Frustrating spins 1 and 5/2 on a 7-site fragment of the square lattice

Sites 1, 2, 6, 7 have spin s = 5/2; sites 3, 4, 5 have spin s = 1. H = Σ J Sᵢ·Sⱼ over 8 bonds:
J = 1 on 1–3, 3–4, 3–6, 4–5
J = −1 on 1–2, 6–7
J = x on 2–4, 4–7
As x rises from 0, bound the first point x* at which the ground state's total spin changes.

Bounds are rounded outwards (lower ones down, upper ones up), and the intercepts and slopes of the states' lines are rounded up.

Write H = A + xB. For x ≤ 0, Lieb–Mattis applies to the sublattices {1,2,4,6,7} and {3,5}, of spins 4×5/2 + 1 = 11 and 2×1 = 2, so S = 9. Let E be the lowest energy with S = 9, and F that of the other 13 sectors. Certified diagonalization (0.6 s) gives, at x = 0:
S | multiplets | energy ≥ | slope ⟨B⟩ ≤
5 | 510 | −18.998 | 1.948
6 | 408 | −19.459 | 2.377
7 | 293 | −19.916 | 2.813
8 | 189 | −20.370 | 3.256
9 | 108 | −20.821 | 3.707
10 | 53 | −19.997 | 3.453
11 | 21 | −18.352 | 4.858
12 | 6 | −12.363 | 4.861
The 6 sectors left out have energy ≥ −18.536.

Split B into solvable pieces, with S(…) summing spins:
  S₄·S(2,7) ≥ −1×(5 + 1) = −6
So B ≥ −6. By Weyl, F ≥ −20.37 − 6x while E's state at x = 0 gives E ≤ −20.82 + 3.707x, so x* ≥ 0.45/9.707 ≥ 0.0463.

E and F are concave, so they lie above their chords and below their states' lines ⟨A⟩ + x⟨B⟩. The spin holds while one of E's lines is under F's chords, and has changed once one of F's lines is under E's chords.
x = 2: E ≥ −30.039 with line −18.234 − 5.901x, and F ≥ −29.103 (S = 8) with line −17.278 − 5.912x.
  −20.82 + 3.707x minus F's chord is −0.45 at 0 and 15.697 at 2, so x* ≥ 2×0.45/16.147 ≥ 0.055.
x = 1: E ≥ −24.213 with line −18.527 − 5.684x, and F ≥ −23.28 (S = 8) with line −17.634 − 5.644x.
  −20.82 + 3.707x minus F's chord is −0.45 at 0 and 6.167 at 1, so x* ≥ 1×0.45/6.617 ≥ 0.068.
x = 0.5: E ≥ −21.491 with line −18.996 − 4.988x, and F ≥ −20.782 (S = 8) with line −18.637 − 4.286x.
  −20.82 + 3.707x minus F's chord is −0.45 at 0 and 1.8155 at 0.5, so x* ≥ 0.5×0.45/2.2655 ≥ 0.099.
x = 0.2: E ≥ −20.4 with line −20.278 − 0.605x, and F ≥ −19.95 (S = 8) with line −19.983 + 0.167x.
  [0, 0.2] is safe: at worst, where two of E's lines meet at 0.542/4.312, −20.354 < −20.107.
  [0.2, 0.5] is safe: at worst, where two of E's lines meet at 1.282/4.383, −20.454 < −20.207.
  [0.5, 1] is safe: at worst, where two of E's lines meet at 0.469/0.696, −22.357 < −21.651.
  [1, 2] is safe: at worst, where two of E's lines meet at 0.293/0.217, −26.201 < −25.320.

So S = 9 for every x up to 2, and x* is larger, if it exists. Classical spins start to cant near 0.156. Further diagonalization finds a ground state with S = 9 at x = 3, 5 and 10.